Cutting a C₁₄H₁₄ non-Kekulé diradical with one hexagon into fragments: lower bounds in the Hubbard model

The molecule is C₁₄H₁₄, with the SMILES [CH2]C(=CC=C)C=C1C=CC=C([CH2])C1=C. Its 14 carbons, numbered in that order, have one π orbital each, and the 14 bonds are 1–2–3–4–5, 6–7–…–12, 13–14, 2–6, 7–13 and 11–13. The Hamiltonian is H = −t Σ hᵢⱼ + U Σ nᵢ↑nᵢ↓, where hᵢⱼ = Σσ (c†ᵢσ cⱼσ + h.c.) hops along a bond. Here t = 1 and U = 3, so energies are in units of t.

We bound E₀, the lowest energy of this finite lattice model with 14 π electrons, using interacting pieces of at most six atoms.

Bounds are rounded outwards (lower ones down, upper ones up), unless marked “about”. Gaps and percentages come from the printed numbers.

From above, the best determinant found, with Sᶻ = 1, gives −8.142 and a matrix-product state of bond dimension 200 gives E₀ ≤ −9.311, with a hopping energy of −14.5. For a lower bound, put xᵢ = nᵢ − 1 and qᵢ = xᵢ²/2. Since Σxᵢ = 0, the on-site terms equal 3Σqᵢ. If H is cut into pieces, E₀ is at least the sum of their lowest eigenvalues, each taken over all electron numbers N and spins S (Anderson's bound).

Start with the stars (an atom and its neighbours). A piece that lies inside a larger one is dropped. Each term is shared equally among those of the 10 pieces that contain it. Like pieces share a row.

piece | how many | N, S | energy ≥
−h₁₂ − (1/2)(h₂₃ + h₂₆) + 3q₁ + q₂ + q₃ + q₆ | 2 | 4, 1 | −1.604
−(1/2)(h₂₃ + h₃₄) + q₂ + q₃ + (3/2)q₄ | 1 | 3, 1/2 | −0.863
−(1/2)(h₂₆ + h₆₇) + q₂ + q₆ + (3/4)q₇ | 2 | 3, 1/2 | −0.939
−(1/2)h₃₄ − h₄₅ + q₃ + (3/2)q₄ + 3q₅ | 1 | 3, 1/2 | −1.338
−(1/2)(h₆₇ + h₇₈ + h₇,₁₃) + q₆ + q₈ + q₁₃ + (3/4)q₇ | 1 | 4, 1 | −1.218
−(1/2)(h₇,₁₃ + h₁₁,₁₃) − h₁₃,₁₄ + (3/4)q₇ + q₁₁ + q₁₃ + 3q₁₄ | 1 | 4, 1 | −1.619
−(1/2)(h₈₉ + h₉,₁₀) + q₈ + q₉ + q₁₀ | 2 | 3, 1/2 | −0.911

So E₀ ≥ −2×1.604 − 0.863 − 2×0.939 − 1.338 − 1.218 − 1.619 − 2×0.911 = −11.946. The pieces' ground states disagree: ⟨h₂₃⟩ is 0.79 in {1, 2, 3, 6} but 1.38 in {2, 3, 4} (the trial state has 0.91), and ⟨q₇⟩ is 0.063 in {7, 11, 13, 14} but 0.196 in {6, 7, 8, 13} (the trial state has 0.156). Moving a little of a term to the piece where it contributes the higher energy raises the sum.

The next table tunes the shares, then adds a free-electron piece that spans the whole graph (its minimum is −Σ|one-electron levels|), and then lets overlapping pieces trade terms Sᵢ·Sⱼ, xᵢxⱼ and longer hops that cancel in the sum. A linking piece is a bond that those rings miss, with its neighbours if that makes at most six.

pieces | how many | atoms in each | equal | tuned | free piece | trades | gap/hopping energy | seconds
bonds | 14 | 2 | −19.52 | −19.41 | −14.32 | −14.32 | 35% | 2.4
stars | 10 | 3–4 | −11.95 | −10.60 | −10.60 | −10.45 | 7.9% | 3.8
connected triples | 18 | 3 | −13.20 | −12.21 | −11.78 | −11.71 | 17% | 5.6
hexagons with linking pieces | 7 | 4–6 | −11.83 | −10.08 | −10.08 | −9.90 | 4.1% | 12
connected sets of four | 25 | 4 | −13.33 | −10.35 | −10.35 | −10.10 | 5.4% | 22
bonds with all their neighbours | 10 | 4–6 | −11.80 | −10.11 | −10.11 | −9.82 | 3.5% | 23

For the bonds with all their neighbours, the three steps remove 68%, 0% and 12% of the equal shares' gap. Without the free piece, the tuned bonds do worse than simply dropping U, which gives about −16.87.

Here is a whole certificate on the hexagons with linking pieces, with the shares from the column “tuned” rounded. A piece's slack is its mean in the trial state less its bound.

piece | copies | N, S | energy ≥ | slack
−0.15h₁₂ − 0.1(h₂₃ + h₂₆) + 0.4(q₁ + q₂) + 0.25q₃ + 0.05q₆ | 1 | 4, 1 | −0.249 | 0.030
−0.85h₁₂ − 0.65h₂₃ − 0.8h₂₆ − 0.2h₆₇ + 2.6q₁ + 2.95q₂ + 0.45q₃ + 1.55q₆ − 0.2q₇ | 1 | 5, 1/2 | −1.734 | 0.147
−0.25h₂₃ − (h₃₄ + h₄₅) − 0.25q₂ + 2.3q₃ + 3(q₄ + q₅) | 1 | 4, 0 | −1.720 | 0.083
−0.1h₂₆ − 0.8h₆₇ − 0.6h₇₈ − 0.5h₇,₁₃ − 0.1q₂ + 1.4q₆ + 3.2q₇ + 0.15q₈ + 0.05q₁₃ | 1 | 5, 1/2 | −1.448 | 0.204
−0.4(h₇₈ + h₁₀,₁₁) − (h₈₉ + h₉,₁₀) + 2.85q₈ + 3q₉ + 2.95q₁₀ | 1 | 5, 1/2 | −2.043 | 0.161
−0.5(h₇,₁₃ + h₁₁,₁₃) − h₁₃,₁₄ + 3(q₁₃ + q₁₄) | 1 | tie, 3 to 5 electrons | −1.404 | 0.077
−0.6h₁₀,₁₁ − h₁₁,₁₂ − 0.5h₁₁,₁₃ + 0.05q₁₀ + 3(q₁₁ + q₁₂) − 0.05q₁₃ | 1 | 3, 1/2 or 5, 1/2 | −1.506 | 0.091

So E₀ ≥ −0.249 − 1.734 − 1.720 − 1.448 − 2.043 − 1.404 − 1.506 = −10.104. The slacks add up to 0.793, which is this certificate's gap, and 26% of that lies in the piece on {2, 6, 7, 8, 13}. The best entry in the table of all the cuts gives −9.82 ≤ E₀ ≤ −9.311.